Testing a local energy with a kink for a quartic-plus-sextic potential on the line

(a) A particle on the line has H = −d²/dx² + V with V = 4x⁶ + 9x⁴ (ħ²/2m = 1). E₀ is its lowest energy. It is claimed that ξ = exp(|x|/4 − 5x²/4) has Hξ/ξ ≥ C = 67/32 for x ≠ 0, and hence that E₀ ≥ C. Check the argument and its conclusion.
(b) As in (a), with ξ = exp(|x| − 33x²/16) and C = 25/8.

Bounds are rounded outwards (lower ones down, upper ones up). Gaps and percentages come from the rounded numbers as printed.

(a) The ground state has no node, so work among even states. By symmetry all formulas are written for x > 0.

With W = −ξ′/ξ = 5x/2 − 1/4 and U = V + W′ − W²,
  W′ = 5/2 and W² = 25x²/4 − 5x/4 + 1/16
  U = 4x⁶ + 9x⁴ − 25x²/4 + 5x/4 + 39/16
  U − 67/32 = 4x⁶ + 9x⁴ − 25x²/4 + 5x/4 + 11/32 = (x − 1/2)²(4x⁴ + 4x³ + 23x²/2 + 21x/2 + 11/8) + x⁴/2 ≥ 0
so the premise is right. But W jumps from 1/4 to −1/4 at the origin, which adds −(1/2)δ(x) to U. The argument proves only H + (1/2)δ(x) ≥ 67/32.

For real W(x), integrating ‖ψ′ + Wψ‖² by parts gives H = A†A + U, with A = d/dx + W and U = V + W′ − W² (W(0) = 0 leaves no boundary term). As A†A ≥ 0, E₀ ≥ inf U, and a number lies under U if the difference can be written with no negative term. With W = bx³ + ax, U = (4 − b²)x⁶ + (9 − 2ab)x⁴ + (3b − a²)x² + a, and inf U is largest near a = 2.39 and b = 1.93. For W = 19x³/10 + 12x/5,
  W′ = 57x²/10 + 12/5 and W² = 361x⁶/100 + 228x⁴/25 + 144x²/25
  U = 39x⁶/100 − 3x⁴/25 − 3x²/50 + 12/5
  U − 119/50 = 39x⁶/100 − 3x⁴/25 − 3x²/50 + 1/50 = (x² − 1/3)²(39x²/100 + 47/400) + (9/400)(x² − 5/9)² ≥ 0
so E₀ ≥ 119/50 = 2.38. That exceeds C, so the conclusion happens to be true.

Upper bound. The mean energy of any trial state is at least E₀. The state ψ = e^(−ax²/2) has ⟨xⁿ⁺²⟩/⟨xⁿ⟩ = (n + 1)/(2a), and kinetic energy a/2. So ⟨H⟩ = a/2 + 15/(2a³) + 27/(4a²), which has a minimum near a = 3.42, and a = 7/2 gives E₀ ≤ 7/4 + 60/343 + 27/49 = 3397/1372 < 2.4760.

A more flexible state does better. Take ψ = (1 + 3x²/2)φ with φ = e^(−21x²/8), so that ψ′/φ = −63x³/8 − 9x/4. Averaging over the normalized φ², ⟨xⁿ⁺²⟩/⟨xⁿ⟩ = 2(n + 1)/21, so ⟨x²⟩ = 2/21, ⟨x⁴⟩ = 4/147, ⟨x⁶⟩ = 40/3087, ⟨x⁸⟩ = 80/9261 and ⟨x¹⁰⟩ = 160/21609. Then
  norm = ⟨9x⁴/4 + 3x² + 1⟩ = 3/49 + 2/7 + 1 = 66/49
  kinetic = ⟨3969x⁶/64 + 567x⁴/16 + 81x²/16⟩ = 45/56 + 27/28 + 27/56 = 9/4
  potential = ⟨9x¹⁰ + 129x⁸/4 + 31x⁶ + 9x⁴⟩ = 160/2401 + 860/3087 + 1240/3087 + 12/49 = 7144/7203
and E₀ ≤ (9/4 + 7144/7203)/(66/49) = 93403/38808 < 2.4068.

So 2.3800 ≤ E₀ ≤ 2.4068, a gap of 1.1% of the zero-point energy. Numerically (uncertified) E₀ ≈ 2.39879. On the same scale the lower bound misses it by 0.78%, and the upper bounds 2.4760 and 2.4068 by 3.2% and 0.33%. C = 2.09375 lies below the numerical E₀ by 13% of that scale.

(b) With W = −ξ′/ξ = 33x/8 − 1 and U = V + W′ − W²,
  W′ = 33/8 and W² = 1089x²/64 − 33x/4 + 1
  U = 4x⁶ + 9x⁴ − 1089x²/64 + 33x/4 + 25/8
  U − 25/8 = 4x⁶ + 9x⁴ − 1089x²/64 + 33x/4 = x²(x − 2/3)²(4x² + 16x/3 + 43/3) + (452/27)x(x − 7/10)² + 49x²/960 + 127x/2700 ≥ 0
so the premise is right. But W jumps from 1 to −1 at the origin, which adds −2δ(x) to U. The argument proves only H + 2δ(x) ≥ 25/8.

The state ψ = e^(−ax²/2) has ⟨xⁿ⁺²⟩/⟨xⁿ⟩ = (n + 1)/(2a), and kinetic energy a/2. So ⟨H⟩ = a/2 + 15/(2a³) + 27/(4a²), which has a minimum near a = 3.42, and a = 3 gives E₀ ≤ 3/2 + 5/18 + 3/4 = 91/36 < 2.5278. That is less than C, so the conclusion is false.

A valid lower bound. With W = kx³ + bx² + ax, U = (4 − k²)x⁶ − 2bkx⁵ + (−2ak − b² + 9)x⁴ − 2abx³ + (3k − a²)x² + 2bx + a, and inf U is largest near a = 2.40, b = −0.0217 and k = 1.96. For W = 39x³/20 − x²/50 + 12x/5,
  W′ = 117x²/20 − x/25 + 12/5 and W² = 1521x⁶/400 − 39x⁵/500 + 23401x⁴/2500 − 12x³/125 + 144x²/25
  U = 79x⁶/400 + 39x⁵/500 − 901x⁴/2500 + 12x³/125 + 9x²/100 − x/25 + 12/5
  U − 4791/2000 = (x − 2/3)²[(x − 1/4)²(79x²/400 + 5281x/12000 + 701/4800) + (1/16)(x − 1/8)² + 97x/64000 + 1/48000] + 2923x⁴/480000 + 109x³/21600 ≥ 0
so E₀ ≥ 4791/2000 = 2.3955.

So 2.3955 ≤ E₀ ≤ 2.5278, a gap of 5.5% of the zero-point energy. Numerically (uncertified) E₀ ≈ 2.39879. On the same scale the lower bound misses it by 0.14%, and the upper by 5.4%. C = 3.125 lies above the numerical E₀ by 30% of that scale.